The hyperfine ground state of an organic radical with 27 nuclei

A spin 1/2, S₁, has H = Σ A S₁·I (model values, MHz) with 1 × ³¹P (I = 1/2, A = 50), 2 × ²H (I = 1, A = 15), 4 × ¹H (I = 1/2, A = 10), 3 × ¹H (I = 1/2, A = 8), 1 × ¹⁹F (I = 1/2, A = 5), 1 × ¹H (I = 1/2, A = 4), 6 × ¹H (I = 1/2, A = 1) and 9 × ¹H (I = 1/2, A = −20). Bound the lowest energy E₀.

Bounds are rounded outwards (lower ones down, upper ones up), term by term in the sums for δ and for the coupled state. Errors come from the printed bounds.

E₀ is at least the sum of the minima of H's parts, and for spins a ≤ b a dot product lies between −a(b+1) and ab. Nucleus by nucleus, E₀ ≥ −50×(1/2)×(1/2 + 1) − 2×15×(1/2)×(1 + 1) − 4×10×(1/2)×(1/2 + 1) − 3×8×(1/2)×(1/2 + 1) − 5×(1/2)×(1/2 + 1) − 4×(1/2)×(1/2 + 1) − 6×1×(1/2)×(1/2 + 1) − 9×20×(1/2)×(1/2) = −171.75.

Call the groups' total spins S₂ to S₉. A star of bonds has no sign problem, so by Perron–Frobenius the ground state has each at its largest size, K = 1/2 for S₂, 2×1 = 2 for S₃, 4×1/2 = 2 for S₄, 3×1/2 = 3/2 for S₅, 1/2 for S₆, 1/2 for S₇, 6×1/2 = 3 for S₈ and 9×1/2 = 9/2 for S₉. Lieb–Mattis gives its total spin, S = |1/2 + 2 + 2 + 3/2 + 1/2 + 1/2 + 3 − 9/2 − 1/2| = 5. The collinear state gives E₀ ≤ −(1/2)×(50×1/2 + 15×2 + 10×2 + 8×3/2 + 5×1/2 + 4×1/2 + 1×3 + 20×9/2) = −92.25, and group by group E₀ ≥ −50×(1/2)×(1/2 + 1) − 15×(1/2)×(2 + 1) − 10×(1/2)×(2 + 1) − 8×(1/2)×(3/2 + 1) − 5×(1/2)×(1/2 + 1) − 4×(1/2)×(1/2 + 1) − 1×(1/2)×(3 + 1) − 20×(1/2)×(9/2) = −138.75.

Slice the couplings into nested layers, each with one coupling to a sum of spins S(…):
  35 S₁·S₂ ≥ −35×(1/2)×(1/2 + 1) = −26.25
  5 S₁·S(2,3) ≥ −5×(1/2)×(5/2 + 1) = −8.75
  2 S₁·S(2,3,4) ≥ −2×(1/2)×(9/2 + 1) = −5.5
  3 S₁·S(2,3,4,5) ≥ −3×(1/2)×(6 + 1) = −10.5
  S₁·S(2…6) ≥ −1×(1/2)×(13/2 + 1) = −3.75
  3 S₁·S(2…7) ≥ −3×(1/2)×(7 + 1) = −12
  S₁·S(2…8) ≥ −1×(1/2)×(10 + 1) = −5.5
  −20 S₁·S₉ ≥ −20×(1/2)×(9/2) = −45
So E₀ ≥ −117.25.

The negative couplings give at least −45, and the positive ones can be treated better. For spin 1/2 and A > 0 the ground state has every group up and the central spin down, mixed with single flip-flops. Its energy is −ΣAK/2 − δ, where the secular equation reads δ = Σ A²K/(2ΣAK + 2δ − A). Here 2ΣAK = 189 and A²K = 50²×1/2 = 1250, 15²×2 = 450, 10²×2 = 200, 8²×3/2 = 96, 5²×1/2 = 12.5, 4²×1/2 = 8, 1²×3 = 3. The right side falls with δ, so upper and lower bounds alternate, starting from half the largest A:
  δ ≤ 25 gives δ ≥ 1250/189 + 450/224 + 200/229 + 96/231 + 12.5/234 + 8/235 + 3/238 ≥ 6.61 + 2 + 0.87 + 0.41 + 0.05 + 0.03 + 0.01 = 9.98
  δ ≥ 9.98 gives δ ≤ 1250/158.96 + 450/193.96 + 200/198.96 + 96/200.96 + 12.5/203.96 + 8/204.96 + 3/207.96 ≤ 7.87 + 2.33 + 1.01 + 0.48 + 0.07 + 0.04 + 0.02 = 11.82
  δ ≤ 11.82 gives δ ≥ 1250/162.64 + 450/197.64 + 200/202.64 + 96/204.64 + 12.5/207.64 + 8/208.64 + 3/211.64 ≥ 7.685 + 2.276 + 0.986 + 0.469 + 0.06 + 0.038 + 0.014 = 11.528
  δ ≥ 11.528 gives δ ≤ 1250/162.056 + 450/197.056 + 200/202.056 + 96/204.056 + 12.5/207.056 + 8/208.056 + 3/211.056 ≤ 7.714 + 2.284 + 0.99 + 0.471 + 0.061 + 0.039 + 0.015 = 11.574
So E₀ ≥ −45 − (189/4 + 11.574) = −103.824.

From above, couple spins of sizes a and b to c (a ⊗ b → c), step by step. In a coupled state Sᵢ acts as gᵢS(X) (projection theorem), with g = 1 at first. Joining X to Y adds the energy G times the product S(X)·S(Y), where G = Σ A gᵢgⱼ over the bonds between them:
  Align S(1,9) to 5: g = 1/10 for spin 1/2 and 9/10 for spin 9/2, inner bonds −20×2.25 = −45.
  Align S(3…7) to 13/2: g = 1/13 for spin 1/2, 3/13 for spin 3/2 and 4/13 for spin 2.
  S(1,9) with S₂, 5 ⊗ 1/2 → 9/2: product (24.75 − 30 − 0.75)/2 = −3, G = 50×(1/10) = 5, energy −15; g scales by (30 − 3)/24.75 = 12/11 and −1/11.
  S(1,2,9) with S(3…7), 9/2 ⊗ 13/2 → 2: product (6 − 24.75 − 48.75)/2 = −33.75, G = 15×(6/55)×(4/13) + 10×(6/55)×(4/13) + 8×(6/55)×(3/13) + 5×(1/13)×(6/55) + 4×(1/13)×(6/55) = 798/715, energy < −37.6678; g scales by (24.75 − 33.75)/6 = −3/2 and 5/2.
  S(1…7,9) with S₈, 2 ⊗ 3 → 5: product (30 − 6 − 12)/2 = 6, G = 1×(−9/55) = −9/55, energy −54/55.
So E₀ ≤ −45 − 15 − 37.6678 − 54/55 < −98.649, with S = 5.

Diagonalizing 5599 states certifies −101.099 ≤ E₀ ≤ −101.098 MHz. Measured from the upper end, and relative to the 8.848 that it gains below the collinear state, the errors are 799% for nuclei, 426% for groups, 183% for layers, 31% for δ and 28% for the coupled state. At total Sᶻ = 5, ⟨Sᶻ⟩ ≈ −0.357 for S₁, 0.358 for S₂, 1.599 for S₃, 1.666 for S₄, 1.281 for S₅, 0.450 for S₆, 0.460 for S₇, 2.968 for S₈ and −3.424 for S₉, which add up to it apart from rounding.